Gap at charge neutrality of a Dirac cone in a rectangular superlattice with plane group p2mm

In the infinite plane, H = σ·p + U + mσz with p = −i∇ and

U = 0
m = 0.1 − 0.1 C₁ − 0.2 C₂
C₁ = cos x
C₂ = cos x cos y

The coordinates are the phases of the reciprocal basis vectors b₁ and b₂, the second anticlockwise of the first, and energies are in units of ħ|b₁| times the cone's velocity. Reciprocal vectors G = (h, j) have integer entries, and |G|² = h² + 0.5j². Number the bands in order as …, −1, 1, …, continuing from the bare cones. Bound Δ = min E₁(k) − max E₋₁(k).

Bounds, including those on ‖W‖ and |k| below, are rounded outwards (lower ones down, upper ones up). Percentages and bounds on Δ come from the printed numbers.

Term-by-term estimates bound the two entries of W = U + mσz: −0.2 ≤ 0.1 − 0.1 C₁ − 0.2 C₂ ≤ 0.4 and −0.4 ≤ −0.1 + 0.1 C₁ + 0.2 C₂ ≤ 0.2. So ‖W‖ ≤ 0.4.

H has no lowest level, so a truncated matrix A gives no bound by itself. In the window |E| < 0.62, and for |k| ≤ 0.613, an omitted wave keeps a margin d = |G| − 0.613 − 0.4 − 0.62. If every d is positive, the omitted block of H − E has an inverse between ±1/d, even while W is being switched on. So by the Schur complement, with N states kept, bands −1 and 1 lie between levels N/2 and N/2 + 1 of A − R and the same levels of A + R, where R = Σ W|p⟩⟨p|W/d over the omitted states. A bound counts only if it falls inside the window. Where a coarse search puts the edges:

states | least d | E₋₁ at Γ, in A | certified | E₁ at Γ, in A | certified
22 | (√3 − 0.613) − 1.02 ≈ 0.10 | −0.09772 | [−0.09809, −0.09734] | 0.09772 | [0.09734, 0.09809]
46 | (√5.5 − 0.613) − 1.02 ≈ 0.71 | −0.09774 | [−0.09777, −0.09772] | 0.09774 | [0.09772, 0.09777]

The lattice's symmetries, with the spin turned to match and time reversed for each reflection, leave 1/4 of the zone, a quadrilateral with corners Γ = (0, 0), Y = (0, 1/2), X = (1/2, 0) and S = (1/2, 1/2).

k | bare cones | E₋₁ | E₁
Γ | 0, 0 | [−0.098, −0.097] | [0.097, 0.098]
Y | −0.35, 0.35 | [−0.364, −0.363] | [0.363, 0.364]
X | −0.50, 0.50 | [−0.456, −0.454] | [0.454, 0.456]
S | −0.61, 0.61 | [−0.536, −0.533] | [0.533, 0.536]

A is affine in k. On a triangle, the top Ritz value of A + R in the centre's states up to band −1 is convex, and so greatest at a corner. Six triangles give E₋₁ ≤ −0.047:

corners | top Ritz value there
Γ, (0, 1/4), (1/4, 1/4) | −0.055, −0.174, −0.288
Γ, (1/4, 0), (1/4, 1/4) | −0.047, −0.248, −0.299
(0, 1/4), Y, (1/4, 1/4) | −0.190, −0.344, −0.264
(1/4, 0), X, (1/4, 1/4) | −0.258, −0.448, −0.287
(1/4, 1/4), Y, S | −0.306, −0.285, −0.505
(1/4, 1/4), X, S | −0.307, −0.421, −0.512

For E₁, add to A − R a large multiple of the projector on the centre's states up to band −1. By its rank, the least eigenvalue is still at most the level that bounds E₁. That is concave, and so least at a corner. Six triangles give E₁ ≥ 0.047:

corners | least eigenvalue there
Γ, (0, 1/4), (1/4, 1/4) | 0.054, 0.173, 0.288
Γ, (1/4, 0), (1/4, 1/4) | 0.047, 0.247, 0.299
(0, 1/4), Y, (1/4, 1/4) | 0.190, 0.344, 0.263
(1/4, 0), X, (1/4, 1/4) | 0.258, 0.447, 0.287
(1/4, 1/4), Y, S | 0.305, 0.283, 0.504
(1/4, 1/4), X, S | 0.307, 0.421, 0.511

Conversely, E₋₁ ≥ −0.09777 at Γ and E₁ ≤ 0.09777 there too, so Δ ≤ 0.19554. The slack is the distance to that, as a share of its size. Now bisect the worst cell repeatedly, each half keeping its parent's bound if that is better.

triangles | max E₋₁ ≤ | min E₁ ≥ | Δ ≥ | slack | time
6 + 6 | −0.047 | 0.047 | 0.094 | 52% | 67 ms
24 + 24 | −0.09740 | 0.09740 | 0.19480 | 0.38% | 0.3 s

So 0.19480 ≤ Δ ≤ 0.19554. Discarding the cells whose bounds rule them out puts the maximum within 0.016 of Γ and the minimum within 0.016 of Γ, up to symmetry.